A copper complex with 10 nuclei, in a field

An electron spin 1/2 has H = 100 Sᶻ + Σ A S·I (model values, MHz) with 1 × ³⁵Cl (I = 3/2, A = 40), 4 × ³⁵Cl (I = 3/2, A = 2), 4 × ³⁵Cl (I = 3/2, A = −8) and 1 × ⁶³Cu (I = 3/2, A = −60). Bound the lowest energy E at M = Sᶻ + Σ Iᶻ = −19/2, 1/2 and 15/2.

Bounds are rounded outwards (lower ones down, upper ones up), and the pieces' minima and the coefficients in Hψ/ψ are rounded down. Gains and percentages come from the printed bounds.

A star of bonds has no sign problem, so by Perron–Frobenius each group's total spin K is maximal in the lowest state, K = (3/2, 6, 6, 3/2). Give each a piece A S·K + βSᶻ − μm, with m = Sᶻ + Kᶻ. These sum to H − μM if Σβ = 100 + 3μ, and then E ≥ μM + the sum of their minima. Their lower Breit–Rabi levels are −A/4 − μm − ½√(A²(K+½)² + 2Aβm + β²), or AK/2 ± β/2 − μm in the stretched states m = ±(K+½). With μ = 0, β = (97, 3, 0, 0) gives E ≥ −86.761 − 8.311 − 24.000 − 45.000 = −164.072 at every M.

Barta's bound is E ≥ min Hψ/ψ for any ψ > 0, with the off-diagonal elements made negative. View a group as 2K qubits with n up, and take ψ = Π zⁿ. To the diagonal energy, flip-flops add −Σ|A|z(2K − n)/2 with the electron up, and −Σ|A|n/(2z) with it down.

M = −19/2. The basis state Sᶻ = −1/2, Kᶻ = (3/2, −3, −6, −3/2) gives E ≤ −(100 + 40×3/2 − 2×3 + 8×6 + 60×3/2)/2 = −146. With μ = −1.3 the minima are:
  A = 40, β = 88.1, at m = 1: −10 + 1.3 − ½√(80² + 7048 + 88.1²) ≥ −81.518
  A = 2, β = 26, at m = −9/2: −0.5 − 5.85 − ½√(13² − 468 + 26²) ≥ −16.059
  A = −8, β = −13, at m = −13/2 (stretched): −24 + 6.5 − 8.45 ≥ −25.950
  A = −60, β = −5, at m = −2 (stretched): −45 + 2.5 − 2.6 ≥ −45.100
So E ≥ −81.518 − 16.059 − 25.950 − 45.100 + 12.35 = −156.277. With z = (2.1, 0.87, 0.65, 0.95), Hψ/ψ is at least:
  electron up, Σn = 5: −170.14 + 62n₁ + 1.87n₂ − 1.4n₃ − 1.5n₄, least at (0, 0, 2, 3): −177.44
  electron down, Σn = 6: −83 − 29.524n₁ − 2.15n₂ − 2.154n₃ − 1.579n₄, least at (3, 0, 3, 0): −178.034
So E ≥ −178.034 by Barta. Diagonalizing 112 states certifies [−151.967, −151.966], with ⟨Kᶻ⟩ ≈ (1.42, −3.02, −5.97, −1.46).

M = 1/2. The basis state Sᶻ = −1/2, Kᶻ = (3/2, 6, −5, −3/2) gives E ≤ −(100 + 40×3/2 + 2×6 + 8×5 + 60×3/2)/2 = −151. With μ = 0 the minima are:
  A = 40, β = 97, at m = 1: −10 − ½√(80² + 7760 + 97²) ≥ −86.761
  A = 2, β = 3, at m = 11/2: −0.5 − ½√(13² + 66 + 3²) ≥ −8.311
  A = −8, β = 0, at m = −13/2 (stretched): −24 + 0 ≥ −24.000
  A = −60, β = 0, at m = −2 (stretched): −45 + 0 ≥ −45.000
So E ≥ −86.761 − 8.311 − 24.000 − 45.000 = −164.072. With z = (1.9, 2, 1.7, 1.1), Hψ/ψ is at least:
  electron up, Σn = 15: −235.6 + 58n₁ + 3n₂ + 2.8n₃ + 3n₄, least at (0, 3, 12, 0): −193
  electron down, Σn = 16: −83 − 30.527n₁ − 1.5n₂ + 1.647n₃ + 2.727n₄, least at (3, 12, 1, 0): −190.934
So E ≥ −193 by Barta. Diagonalizing 372 states certifies [−157.685, −157.684], with ⟨Kᶻ⟩ ≈ (1.42, 5.99, −5.00, −1.44).

M = 15/2. The basis state Sᶻ = −1/2, Kᶻ = (3/2, 6, 2, −3/2) gives E ≤ −(100 + 40×3/2 + 2×6 − 8×2 + 60×3/2)/2 = −123. With μ = 3.4 the minima are:
  A = 40, β = 34, at m = 1: −10 − 3.4 − ½√(80² + 2720 + 34²) ≥ −64.086
  A = 2, β = −3.8, at m = 11/2: −0.5 − 18.7 − ½√(13² − 83.6 + 3.8²) ≥ −24.196
  A = −8, β = 65, at m = 3/2: 2 − 5.1 − ½√(52² − 1560 + 65²) ≥ −39.737
  A = −60, β = 15, at m = −2 (stretched): −45 − 7.5 + 6.8 ≥ −45.700
So E ≥ −64.086 − 24.196 − 39.737 − 45.700 + 25.5 = −148.219. With z = (1.7, 5, 2.5, 1.1), Hψ/ψ is at least:
  electron up, Σn = 22: −298 + 54n₁ + 6n₂ + 6n₃ + 3n₄, least at (0, 12, 7, 3): −175
  electron down, Σn = 23: −83 − 31.765n₁ − 1.2n₂ + 2.4n₃ + 2.727n₄, least at (3, 12, 8, 0): −173.495
So E ≥ −175 by Barta. Diagonalizing 176 states certifies [−135.88, −135.87], with ⟨Kᶻ⟩ ≈ (1.29, 5.97, 1.88, −1.23).

Each bound's distance from the upper end of E's enclosure, relative to that end's gain below the basis state. The last two bounds optimize a log ψ that is quadratic in the n's:
M | gain | pieces | Barta | quadratic, lower | quadratic, upper
−19/2 | 5.966 | 72% | 437% | −153.62 (28%) | −151.950 (0.27%)
1/2 | 6.684 | 95.6% | 528% | −160.38 (40%) | −157.650 (0.51%)
15/2 | 12.87 | 96.0% | 304% | −139.89 (31%) | −135.62 (1.9%)